Two bosons and an impurity in a one-dimensional trap

Two identical bosons A of mass 1 and an atom B of mass 2 move on a continuous line, each in a harmonic trap with ħ = ω = 1. Pairs repel by gδ(x − x′), with g(AA) = 5 and g(AB) = 5. E is the lowest level of even parity of the internal motion, without the centre of mass's ½.

Bounds are rounded outwards (lower ones down, upper ones up). Gaps come from the printed numbers.

In mass-scaled coordinates this is a plane oscillator, where a pair of reduced mass μ makes a δ line of strength γ = g√μ: 5√(1/2) = 3.5355 for AA and 5√(2/3) = 4.0825 for AB. Each ordering fills a wedge of angle φ, with cos²φ = (1/2) × (2/3)/1² = 1/3 (54.736°) for AAB and cos²φ = (2/3) × (2/3)/2² = 1/9 (70.529°) for ABA. Free levels are 1, 3, 3, 5, 5, 5, 7, 7, …, and hard cores on all three pairs give 1 + 180°/70.529° in ABA, so 1 ≤ E ≤ 3.553.

In the free state with (0, 0) quanta along and across AA, √π V = 3.5355 + 2 × 4.0825 ≈ 11.701, so first order estimates 1 + 11.701/√π = 7.602, beyond even the hard-core value.

Weinstein weakens each line by letting it act on only n Hermite modes. With G their free resolvent, each negative eigenvalue of 1/γ + G(ε) is a level lifted above ε. Take ε = 2.36 and the mode exp(−x²/2), which leaves 1.86 for the motion across. On one line G = Γ(−0.68)/2Γ(−0.18) = 0.3239. Between lines √π G = Σⱼ C(2j, j) 4⁻ʲ cos²ʲφ/(2j + 1 − ε):
AA and AB: −1/1.36 + (1/6)/0.64 + (1/24)/2.64 + (5/432)/4.64 + (35/10368)/6.64 + …, so the whole series gives G = −0.2572
AB and the other AB: −1/1.36 + (1/18)/0.64 + (1/216)/2.64 + (5/11664)/4.64 + 4.17×10⁻⁵/6.64 + …, so G = −0.3648.
On AA and the normalized sum of the AB modes (whose coupling to AA gains √2), 1/γ + G = [[0.2828 + 0.3239, −0.3637], [−0.3637, 0.2449 + 0.3239 − 0.3648]], with eigenvalues −0.010 and 0.821. Of one free level under 2.36, none can stay, so E ≥ 2.36. At 2.41, [[0.661, −0.325], [−0.325, 0.277]] lifts zero of one, too few.

Rayleigh–Ritz with polynomials in each wedge's polar coordinates gives upper bounds. Gaps are relative to the shift from 1, about 2.09.
n | trial functions | lower | upper | gap | time
1 | 6 | 2.36 | 3.41 | 50% | 60 ms
2 | 15 | 3.042 | 3.088 | 2.2% | 50 ms
4 | 45 | 3.0810 | 3.0859 | 0.23% | 60 ms
8 | 91 | 3.0848 | 3.0859 | 0.053% | 80 ms
16 | 191 | 3.08559 | 3.08586 | 0.013% | 0.20 s
32 | 305 | 3.085778 | 3.085857 | 0.0038% | 0.55 s
So 3.085778 ≤ E ≤ 3.085857. Eight modes give 2.381 without AA (whose trial ⟨V⟩ is 0.094) and 1.726 without AB (whose trial ⟨V⟩ is 0.419).

The same methods enclose the other low levels of this symmetry.
level | free | bounds (lower at n = 8) | all cores hard
second | 3 | [3.702626, 3.702708] | 1 + 180°/54.736° ≈ 4.289 in AAB
third | 3 | [4.9715, 4.9756] | 3 + 180°/70.529° ≈ 5.552 in ABA
fourth | 5 | [5.64736, 5.64758] | 3 + 180°/54.736° ≈ 6.289 in AAB
fifth | 5 | [6.585594, 6.585595] | 5 + 180°/70.529° ≈ 7.552 in ABA
sixth | 5 | [6.872, 6.884] | 1 + 360°/54.736° ≈ 7.577 in AAB

Scaling all couplings:
g(AA), g(AB) | lower at n = 16 | upper
0.5, 0.5 | 1.554472 | 1.554536
2.5, 2.5 | 2.63393 | 2.63437
10, 10 | 3.339212 | 3.339310
50, 50 | 3.513634 | 3.513653